A ring of 23 squares around 1/10 of a flux quantum

A · · · B ·
C D E F G H
I J ○ ○ K ·
L ○ ○ M N ·
O P ○ Q R ·
S T U V W ·

A flux f = 1/10 threads the hole ○, and the lettered unit squares are field-free, with Neumann walls. Bound the lowest eigenvalue λ₁ of the continuum magnetic Laplacian.

Bounds, including those on the difference between two levels, are rounded outwards (lower ones down, upper ones up). Gaps and that difference come from the printed bounds.

For an upper bound, let ψ have constant modulus, and let its phase change only across the strips from the hole to the outside: E, F, K, L and U of length 1; DJ, IJ, MN, OP, PT and QR of length 2; MQV of length 3. They cross at right angles in J, M, P and Q, and add like resistors, to Σ1/length = 25/3, so λ₁ ≤ (π/5)²/(23×25/3) ≤ 0.00206.

From below, split ψ into its means on the squares and a remainder, which costs at least π². That gives 1/λ₁ ≤ 1/a + 1/π², where a is the lowest level of the squares' graph Laplacian, with the phase π/5 on TU. Less 0.00138, that matrix has these Gaussian pivots:

square | neighbours | diagonal | pivot
A | C | 0.99862 | 0.999
B | G | 0.99862 | 0.999
C | A D I | 2.99862 | 1.997
D | C E J | 2.99862 | 2.498
E | D F | 1.99862 | 1.598
F | E G | 1.99862 | 1.373
G | B F H K | 3.99862 | 2.269
H | G | 0.99862 | 0.558
I | C J L | 2.99862 | 2.354
J | D I | 1.99862 | 0.723
K | G N | 1.99862 | 1.161
L | I O | 1.99862 | 1.136
M | N Q | 1.99862 | 1.999
N | K M R | 2.99862 | 1.618
O | L P S | 2.99862 | 2.108
P | O T | 1.99862 | 1.524
Q | M R V | 2.99862 | 2.343
R | N Q W | 2.99862 | 1.643
S | O T | 1.99862 | 1.374
T | P S U | 2.99862 | 1.088
U | T V | 1.99862 | 1.080
V | Q U W | 2.99862 | 1.386
W | R V | 1.99862 | 7.4×10⁻⁵

All 23 are positive, so a > 0.00138 and λ₁ ≥ 0.00137. On Crouzeix–Raviart triangles of diameter h:

h | edges | Liu's bound | linear Ritz | gap/Ritz | time
1 | 157 | 0.00150 | 0.00185 | 19% | 20 ms
1/2 | 590 | 0.00158 | 0.00173 | 8.7% | 30 ms
1/4 | 2284 | 0.001623 | 0.001677 | 3.2% | 50 ms
1/8 | 8984 | 0.001638 | 0.001660 | 1.3% | 0.2 s

Given Liu's bound on a higher level, Lehmann–Goerisch with quartic elements encloses two.

f | graph bound | given | λ₁ | λ₂ | strips' bound
1/12 | 0.000959 | λ₃ ≥ 0.18 | 0.001145 to 0.001146 | 0.1259 to 0.1260 | π²/6900 ≤ 0.00144
1/10 | 0.00137 | λ₃ ≥ 0.184 | 0.001648 to 0.001649 | 0.1223 to 0.1224 | 3π²/14375 ≤ 0.00206
1/6 | 0.00382 | λ₃ ≥ 0.201 | 0.004573 to 0.004574 | 0.1072 to 0.1073 | π²/1725 ≤ 0.00573
1/4 | 0.00860 | λ₃ ≥ 0.223 | 0.01026 to 0.01027 | 0.08839 to 0.08840 | 3π²/2300 ≤ 0.0129
1/3 | 0.0151 | λ₃ ≥ 0.245 | 0.01816 to 0.01817 | 0.07075 to 0.07076 | 4π²/1725 ≤ 0.0229
5/12 | 0.0235 | λ₃ ≥ 0.265 | 0.02821 to 0.02822 | 0.05477 to 0.05478 | π²/276 ≤ 0.0358
1/2 | 0.0325 | λ₃ ≥ 0.274 | 0.038951 to 0.038953 | 0.042047 to 0.042049 | 3π²/575 ≤ 0.0515

At f = 1/2 they avoid crossing by 0.00309 to 0.00310, and the lower quartic state has these probabilities, in percent and uncertified:

<0.1    ·    ·    ·  5.5    ·
<0.1  0.2  1.2  3.3  5.4  6.0
 0.1 <0.1    ○    ○  6.8    ·
 0.9    ○    ○  8.5  8.2    ·
 2.5  3.4    ○  8.5  8.7    ·
 3.5  4.4  6.2  8.0  8.7    ·